Stability against breakup of t μ⁺ p̄ p̄

Four point charges move in continuous three-dimensional space, with H = Σ pᵢ²/2mᵢ + Σᵢ<ⱼ qᵢqⱼ/rᵢⱼ and ħ = 1. Particles 1 to 4 are t, p̄, p̄, μ⁺, with charges +1, −1, −1, +1 and masses 26.58, 8.88, 8.88, 1 in muon masses, so that energies are in muonic hartree. Only Coulomb forces act, and nothing decays. E is the bottom of the spectrum, at zero total momentum, with identical particles symmetric in space. Labels such as 12 name groups of particles. Is there a bound state, and by how much?

All bounds are rounded outwards (lower ones down, upper ones up), with T and the required −V rounded up. Percentages come from the printed numbers and, except the first trial function's, are rounded down.

By the HVZ theorem the continuum starts at the lowest breakup into two fragments. A trial energy proves binding only against lower bounds on those. A fragment with no attraction counts as 0, and a pair with attraction −g/r and ν = 1/mᵢ + 1/mⱼ has −g²/(2ν). Triples are bounded below by a verified local energy (Barta) or by their pairs. Upper bounds come from Gaussians or from their own breakups. Rounded outwards:
12 (t p̄), 13: g = 1, ν = 1/26.58 + 1/8.88, energy [−3.3282, −3.3281]
24 (p̄ μ⁺), 34: g = 1, ν = 1/8.88 + 1, energy [−0.4494, −0.4493]
123 (t p̄ p̄): [−3.5009, −3.4802], at least 4.5% below its pair 12
124 (t p̄ μ⁺), 134: [−3.3338, −3.3281], not shown to be below its pair 12
234 (p̄ p̄ μ⁺): [−0.4959, −0.4943], at least 9.9% below its pair 24

The breakups, up to symmetry, are:
fragments | their charges | energy
12 + 34 | 0, 0 | [−3.7776, −3.7774]
123 + 4 | −1, +1 | [−3.5009, −3.4802]
124 + 3 | +1, −1 | [−3.3338, −3.3281]
234 + 1 | −1, +1 | [−0.4959, −0.4943]
14 + 23 | +2, −2 | 0
The lowest is 12 + 34.

A first trial function is exp(−Σ aᵢⱼrᵢⱼ²), with a₁₂ = a₁₃ = 5.2, a₂₄ = a₃₄ = 0.11 and the rest zero. Its kinetic energy is (3/2)Σaν ≈ (3/2)(2 × 5.2 × 0.1502 + 2 × 0.11 × 1.113) ≈ 2.71. Each ⟨1/r⟩ is √(8/(πΩ)), where Ω is the pair's resistance in a network of conductances aᵢⱼ: Ω₁₂ = Ω₁₃ = 0.1903, Ω₁₄ = 4.642, Ω₂₃ = 0.3766, Ω₂₄ = Ω₃₄ = 4.640. The potential energy is −2 × 3.658 + 0.7407 + 2.600 − 2 × 0.7408 ≈ −5.46. The total, about −2.75, is 27% short of −3.7776.

Sums of such Gaussians, symmetrized and with every aᵢⱼ locally optimized as a random search adds terms, under a growing cap on their widths, give in ball arithmetic the upper bounds U. Margins are relative, and rounded down.
Gaussians | U | margin below −3.7776 | seconds
1 | −3.30 | −12.7% | 0.03
3 | −3.76 | −0.466% | 0.1
8 | −3.89 | 2.97% | 0.5
20 | −3.9276 | 3.97% | 2.0
60 | −3.9364 | 4.20% | 5.6
200 | −3.9370 | 4.21% | 22

U first passes −3.7776 with eight Gaussians. The system is bound, by at least 0.159. A separate splitting of H into triples gives E ≥ −4.320, so the binding energy is at most 0.543.

In the last trial state (⟨1/r⟩ is rounded so as to raise the energy, and ⟨r⟩ is uncertified):
pairs | qᵢqⱼ | ⟨1/r⟩ | ⟨r⟩ | ⟨r⟩ of the pair alone
12, 13 | −1 | 4.5124 | 0.418 | 0.225
14 | +1 | 0.82409 | 1.71 | –
23 | +1 | 2.0447 | 0.666 | –
24, 34 | −1 | 0.85902 | 1.69 | 1.67
Its potential energy is thus V ≤ −7.8740, and its kinetic energy is found to be T ≤ 23.505/m₁ + 11.734/m₂ + 11.734/m₃ + 0.41016/m₄. For other masses the same state, best dilated, gives E ≤ −V²/(4T). That proves binding if it's below each breakup whose fragments don't have opposite charges, since a 1/r tail binds any that do. For example:
change | T | E ≤ | those breakups ≥ | verdict
m₁ × 0.8 | 4.1584 | −3.727 | −3.582 (12 + 34) | bound
m₁ × 1.25 | 3.7605 | −4.121 | −3.953 (12 + 34) | bound
m₂ × 0.8 | 4.2677 | −3.631 | −3.767 (13 + 24) | undecided
m₂ × 1.25 | 3.6730 | −4.219 | −4.365 (12 + 34) | undecided
m₄ × 0.8 | 4.0399 | −3.836 | −3.696 (12 + 34) | bound
m₄ × 1.25 | 3.8553 | −4.020 | −3.876 (12 + 34) | bound
m₂ and m₃ × 0.8 | 4.5980 | −3.371 | −3.242 (12 + 34) | bound
m₂ and m₃ × 1.25 | 3.4088 | −4.547 | −4.374 (12 + 34) | bound
At the original masses it's enough that −V ≥ 7.7133 > √(4 × 3.9373 × 3.7776). The repulsions add up to at most 2.869 and can only raise thresholds, so they could all be 5.6% stronger.

Suppose that only one level of the trial state's symmetry lay below ρ = −3.7776, which isn't proved. With the state's variance of 0.338 and ρ − U ≥ 0.159, Temple's inequality would give E ≥ −3.937052 − 0.338/0.159 ≥ −6.07, no better than −4.320. A further calculation, which weights the residual by the inverse kinetic energy (Lehmann and Goerisch), would give −3.937957. Without the hypothesis, this shows only that some level lies between that value and ρ.